Interstitial ordering on the NbO net, with V₁, W₁ and W₂

The infinite NbO net consists of the integer points (x, y, z) with one or two odd coordinates, with metric R² = x² + y² + z². Each site has an occupation n = 0 or 1, and H = Σ V nᵢnⱼ + Σ W nᵢnⱼnₖ, counting each pair once, with couplings labelled by symmetry class. The particles model guest atoms in the octahedral holes of a bcc metal, ignoring any lower symmetry of the host. W₁ acts on every image of the right triangle (1,0,0), (0,1,0), (1,1,0) (4 per site). W₂ acts on every image of the straight row (0,1,0), (1,1,0), (2,1,0) (2 per site).

class | R² | example | pairs per site
1 | 1 | (1,0,0) to (1,1,0) | 2

Bound the least energy per site E₀ at each filling θ from 0 to 1, for (V₁, W₁, W₂) = (−6, 2, 1), (4, 1, −1), (10, −2, 1) and (10, 1, 1).

With spatial averages θ = ⟨n⟩, P = ⟨nᵢnⱼ⟩ and T = ⟨nᵢnⱼnₖ⟩, the energy per site is E = 2V₁P₁ + 4W₁T₁ + 2W₂T₂. An inequality that holds in every state of a small cluster can be averaged over all the cluster's symmetry images. That makes it a linear constraint on these moments in any configuration, periodic or not. Below, a, b, c, … are the values on a cluster's sites, in order, and brackets give the classes of their pairs. Coexisting domains of two structures attain the chord between their points (θ, E). Kanamori's method proves a chord to be E₀ by writing E minus the chord as a sum of nonnegative terms.

For (−6, 2, 1), E = −12P₁ + 8T₁ + 2T₂. A search of periodic cells suggests these structures, with moments (θ, P₁, T₁, T₂):
I: the empty lattice; (0, 0, 0, 0); E = 0
II: vacancies only where x + y ≡ 0 mod 2 (3-site cell); (2/3, 1/3, 0, 1/3); E = −10/3
III: vacancies only where 2x + 3y + z ≡ 1 mod 6 (9-site cell); (7/9, 5/9, 1/3, 7/18); E = −29/9
IV: vacancies only at (2,1,0), (0,0,1), (3,0,1), (0,3,1), (0,1,4), with periods (1,1,1), (2,2,−4), (2,−4,2) (27-site cell); (22/27, 17/27, 4/9, 4/9); E = −28/9
V: the full lattice; (1, 1, 1, 1); E = −2

On the right triangle a (1,0,0), b (0,1,0), c (1,1,0) [ac, bc in class 1; abc in T₁], L₁ = ⟨c(1−a)(1−b)⟩ = θ − 2P₁ + T₁ ≥ 0.
On the centred square a (1,0,0), b (0,1,0), c (1,1,0), d (2,1,0), e (1,2,0), add these lines, whose means follow the arrows:
  3c → 3θ
  −2(ac + bc + cd + ce) → −8P₁
  abc + acd + bce + cde → 4T₁
  ace + bcd → 2T₂
Over 2⁵ states the least sum is 0, so L₂ = 3θ − 8P₁ + 4T₁ + 2T₂ ≥ 0.
Chord I–II is exact, as E + 5θ = 2L₁ + L₂ + 2T₁ ≥ 0.
On (1,0,0), (1,1,0) [in class 1], L₃ = ⟨(1−a)(1−b)⟩ = 1 − 2θ + P₁ ≥ 0.
Chord II–III is exact, as E − (θ − 4) = 4L₁ + L₂ + 4L₃ ≥ 0.
On (0,1,0), (1,1,0), (2,1,0) [ab, bc in class 1; abc in T₂], L₄ = ⟨b(1−a)(1−c)⟩ = θ − 2P₁ + T₂ ≥ 0.
Chord III–IV is not proved: E − (3θ − 28/5) = (28/5)L₁ + (3/5)L₂ + (28/5)L₃ + (4/5)L₄ ≥ 0 falls 2/45 short, at moments (4/5, 3/5, 2/5, 2/5) for which no structure was found.
Chord IV–V is exact, as E − (6θ − 8) = 8L₁ + 8L₃ + 2L₄ ≥ 0.

So at chemical potential μ the ground state has θ = 2/3 for −5 < μ < 1. This leaves out the structures next to an unproved chord. A linear program at fixed θ also bounds E₀, starting from the range that the one-site moment leaves each term alone (Fréchet's inequalities). The table gives its bound at the θ of II, III and IV as larger clusters are admitted, and the worst gap there, relative to the 26/27 by which II beats a random arrangement with the same θ, which has E = −64/27.

θ | 2/3 | 7/9 | 22/27 | gap
each term alone (Fréchet) | −8 | −6 | −16/3 | 485%
plus L on ≤ 3 sites | −4 | −10/3 | −28/9 | 69%
plus L on ≤ 5 sites | −10/3 | −29/9 | −28/9 | 0

For (4, 1, −1), E = 8P₁ + 4T₁ − 2T₂. The candidates are:
I: θ = 0, E = 0
VI: particles only where x + y + z ≡ 0 mod 2 (6-site cell); (1/2, 0, 0, 0); E = 0
II: θ = 2/3, E = 2
V: θ = 1, E = 10

On the sites of L₄, ⟨ab(1−c) + bc(1−a)⟩ = 2P₁ − 2T₂, so L₅ = P₁ − T₂ ≥ 0.
Chord I–VI is exact, as E = 2L₅ + 6P₁ + 4T₁ ≥ 0.
Chord VI–II is exact, as E − (12θ − 6) = 6L₃ + 2L₅ + 4T₁ ≥ 0.
Chord II–V is exact, as E − (24θ − 14) = 4L₁ + 14L₃ + 2L₅ ≥ 0.
So θ = 1/2 for 0 < μ < 12 and θ = 2/3 for 12 < μ < 24. At θ = 1/2 the linear program's bound, with Fréchet's inequalities always kept, drops from 0 to −1 without L₅. No other single L matters there.

For (10, −2, 1), E = 20P₁ − 8T₁ + 2T₂. The candidates are:
I: θ = 0, E = 0
VI: θ = 1/2, E = 0
V: θ = 1, E = 14

On a (1,0,0), b (0,1,0), c (1,1,0), d (2,1,0) [ac in class 1; abc, acd in T₁; bcd in T₂], L₆ = ⟨ac(1−b)(1−d) + bcd(1−a)⟩ = P₁ − 2T₁ + T₂ ≥ 0.
Chord I–VI is exact, as E = 2L₅ + 4L₆ + 14P₁ ≥ 0.
Chord VI–V is exact, as E − (28θ − 14) = 14L₃ + 2L₅ + 4L₆ ≥ 0.
So θ = 1/2 for 0 < μ < 28. At θ = 1/2 the linear program's bound drops from 0 to −1 without L₅ and −4 without L₆. No other single L matters there.

For (10, 1, 1), E = 20P₁ + 4T₁ + 2T₂. The candidates are:
I: θ = 0, E = 0
VI: θ = 1/2, E = 0
VII: vacancies only where 3x + 3y + 2z ≡ 0, 1, 2 mod 6 (9-site cell); (5/9, 1/9, 0, 0); E = 20/9
VIII: vacancies only at (0,0,−1), (−1,0,0), (1,0,0), (0,1,0), (0,0,1), (2,0,1), with periods (0,2,0), (3,1,−1), (1,1,3) (15-site cell); (3/5, 1/5, 1/30, 1/30); E = 21/5
II: θ = 2/3, E = 22/3
III: θ = 7/9, E = 119/9
IV: θ = 22/27, E = 412/27
V: θ = 1, E = 26

Chord I–VI is exact, as E = 20P₁ + 4T₁ + 2T₂ ≥ 0.
Chord VI–VII is exact, as E − (40θ − 20) = 20L₃ + 4T₁ + 2T₂ ≥ 0.
On a (−1,0,−1), b (0,0,−1), c (1,0,−1), d (−1,−1,0), e (0,−1,0), f (1,−1,0), g (−1,0,0), k (1,0,0), l (−1,1,0), m (0,1,0), o (1,1,0), p (−1,0,1), r (0,0,1), s (1,0,1), add:
  −4(b + e + m + r) − 8(a + c + d + f + l + o + p + s) − 12(g + k) → −104θ
  2(ab + bc + de + ef + lm + mo + pr + rs) → 16P₁
  2(bg + bk + eg + ek + gm + gr + km + kr) + ad + al + cf + co + dp + fs + lp + os − 6(be + bm + er + mr) → 0, in a further class 2, with R² = 2
  4(br + em) − 8gk → 0, in a further class 4′, with R² = 4
  6(adg + agl + cfk + cko + dgp + fks + glp + kos) + 2(abg + bck + deg + efk + glm + gpr + kmo + krs) → 64T₁
  4(abc + agp + cks + def + dgl + fko + lmo + prs) → 32T₂
Over 2¹⁴ states the least sum is −56, so L₇ = 7 − 13θ + 2P₁ + 8T₁ + 4T₂ ≥ 0.
Chord VII–VIII is exact, as E − ((89/2)θ − 45/2) = 19L₃ + (1/2)L₇ ≥ 0.
On the sites of L₂, add:
  c → θ
  −(ac + bc + cd + ce) → −4P₁
  abc + acd + bce + cde → 4T₁
  ace + bcd → 2T₂
Over 2⁵ states the least sum is 0, so L₈ = θ − 4P₁ + 4T₁ + 2T₂ ≥ 0.
Chord VIII–II is exact, as E − (47θ − 24) = 24L₃ + L₈ ≥ 0.
Chord II–III is exact, as E − (53θ − 28) = L₂ + 28L₃ ≥ 0.
Chord III–IV is not proved: E − (55θ − 148/5) = (8/5)L₁ + (3/5)L₂ + (148/5)L₃ + (4/5)L₄ ≥ 0 falls 2/45 short, at moments (4/5, 3/5, 2/5, 2/5) for which no structure was found.
Chord IV–V is exact, as E − (58θ − 32) = 4L₁ + 32L₃ + 2L₄ ≥ 0.
So θ = 1/2 for 0 < μ < 40, θ = 5/9 for 40 < μ < 89/2, θ = 3/5 for 89/2 < μ < 47 and θ = 2/3 for 47 < μ < 53. This leaves out the structures next to an unproved chord.

The searches whose results were kept took 2 s.